Bounds on the strength of the ¹A₁ → ¹B₂ line of selenophene

Selenophene, C₄H₄Se, is the planar ring Se–CH–CH–CH–CH, numbered 1 to 5 in that order. The ring atoms lie on a circle in the yz plane, with z pointing from its centre to Se1 and numbers increasing from +z towards +y, and outside bonds are radial. Its bonds, and their symmetric copies, are Se1–C2 = 1.86, C2–C3 = 1.38, C3–C4 = 1.43 and C–H = 1.09 Å. Ĥ is the Coulomb Hamiltonian of 6 π electrons (56 more are frozen) in 5 orbitals: π₁² π₂² π₃² of Hartree–Fock (RHF) in cc-pVDZ, and the 2 virtual π combinations closest to the STO-3G space. Its rounded integrals define a finite-basis problem, not the continuum one. Energies are in mEh, with totals counted from E(RHF) = −2553.578 Eh. The Fock levels are π₁ −499 (24% on Se1), π₂ −327 (36% each on C2 and C5), π₃ −324 (64% on Se1), π₄ 205 (32% each on C2 and C5) and π₅ 359 (36% each on C3 and C4). Percentages are uncertified weights of orbitals on atoms and, below, of vectors in excitations i → a of the RHF determinant (only the largest are listed). The active orbitals are then relaxed to minimize the mean energy of the two states below (CASSCF), and keep their names.

ψ₀ is the lowest of 28 ¹A₁ states and ψ₁ the lowest of 22 ¹B₂ states (in C₂v), ω above it. Bound T = |⟨ψ₁|Σy|ψ₀⟩|, with the sum over electrons, in bohr, and this component's oscillator strength f = ⅔ωT² (ω in Eh), given sharp floors under the next level of each symmetry. The trial pairs φ₀, φ₁ start from the determinant with RHF's occupations and its best combination of single excitations (rank 0/1), and are improved by the Ritz method in their Krylov spaces. Bounds are rounded outwards. Widths are taken from the printed bounds; other table entries, intermediate steps and diagnostics use unrounded values.

As an exception, the bounds on f come from the printed ones on T and ω. The sines s₀ and s₁ and the margin e are rounded up, and the percentage after “at least” down.

ψ₁ is 80% π₂ → π₄, 7.3% π₃ → π₅ and 6.1% π₂ π₃ → π₄². The second levels, rounded down and proved by untimed Cholesky factorizations, are β = 175 for ¹A₁ (65% π₃ → π₄) and 322 for ¹B₂ (76% π₃ → π₅). Filling the highest eigenvalues of y in these orbitals, 2.54, 1.4 and 0, with 6 electrons gives ‖Σy‖ ≤ 7.9.

A trial state with mean energy E and spread σ is within an angle tan θ ≤ σ/(β − E) of its target; call the resulting sines s₀ and s₁. Let t = |⟨φ₁|Σy|φ₀⟩|, and let Δ_j = √(‖Σy φ_j‖² − t²) be the size of whatever else the operator makes of φ_j. Splitting each ψ along and across its φ, Cauchy–Schwarz puts T within e = s₁Δ₀ + s₀Δ₁ + s₀s₁‖Σy‖ of t cos θ₀ cos θ₁.

At Krylov 4, tan θ₀ ≤ 11.40/(175 + 43.6) and tan θ₁ ≤ 30.20/(322 − 232.7), so s₀ = 0.0521 and s₁ = 0.321. There t = 1.178, Δ₀ = 1.55 (82% π₃ → π₅ and 8.7% π₂ → π₄) and Δ₁ = 2.55 (29% π₂² → π₄² and 28% π₁ → π₄). So e = 0.321×1.55 + 0.0521×2.55 + 0.0521×0.321×7.9 ≈ 0.76, and T lies between 0.9460×1.178 − e and 1.178 + e, in [0.3, 2.0]. Temple's corrections σ²/(β − E) are 0.594 and 10.2, which put ω in [266, 277] about E₁ − E₀ = 276.3.
trial pair | dimensions | ms | t | Δ₀ | Δ₁ | s₀ | s₁ | T | ω | f
rank 0/1 | 1/3 | 0.4 | 1.515 | 1.78 | 2.93 | 0.694 | 0.922 | [0, 11] | [−37, 430] | ≤ 35
Krylov 2 | 2/2 | 0.3 | 1.302 | 1.55 | 2.66 | 0.268 | 0.620 | [0, 4.3] | [234, 300] | [0, 3.7]
Krylov 4 | 4/4 | 0.7 | 1.178 | 1.55 | 2.55 | 0.0521 | 0.321 | [0.3, 2.0] | [266, 277] | [0.01, 0.74]
Krylov 6 | 6/6 | 1 | 1.149 | 1.56 | 2.61 | 0.00944 | 0.0648 | [1.01, 1.28] | [274.56, 274.97] | [0.18, 0.31]
Krylov 8 | 8/8 | 2 | 1.146 | 1.56 | 2.61 | 0.00139 | 0.0161 | [1.116, 1.175] | [274.856, 274.881] | [0.228, 0.254]

At Krylov 8, 87% of e comes from the upper state's angle alone; the upper state is 91 below its β, and the lower one 219. T's interval, of first order in the errors, is 5.2% of its middle wide, while ω's, of second order, is 0.0091%. This space has no diffuse or outer correlating orbitals, so the real line can lie far from the model's. The starting pair gives f = 0.410, at least 61% too high.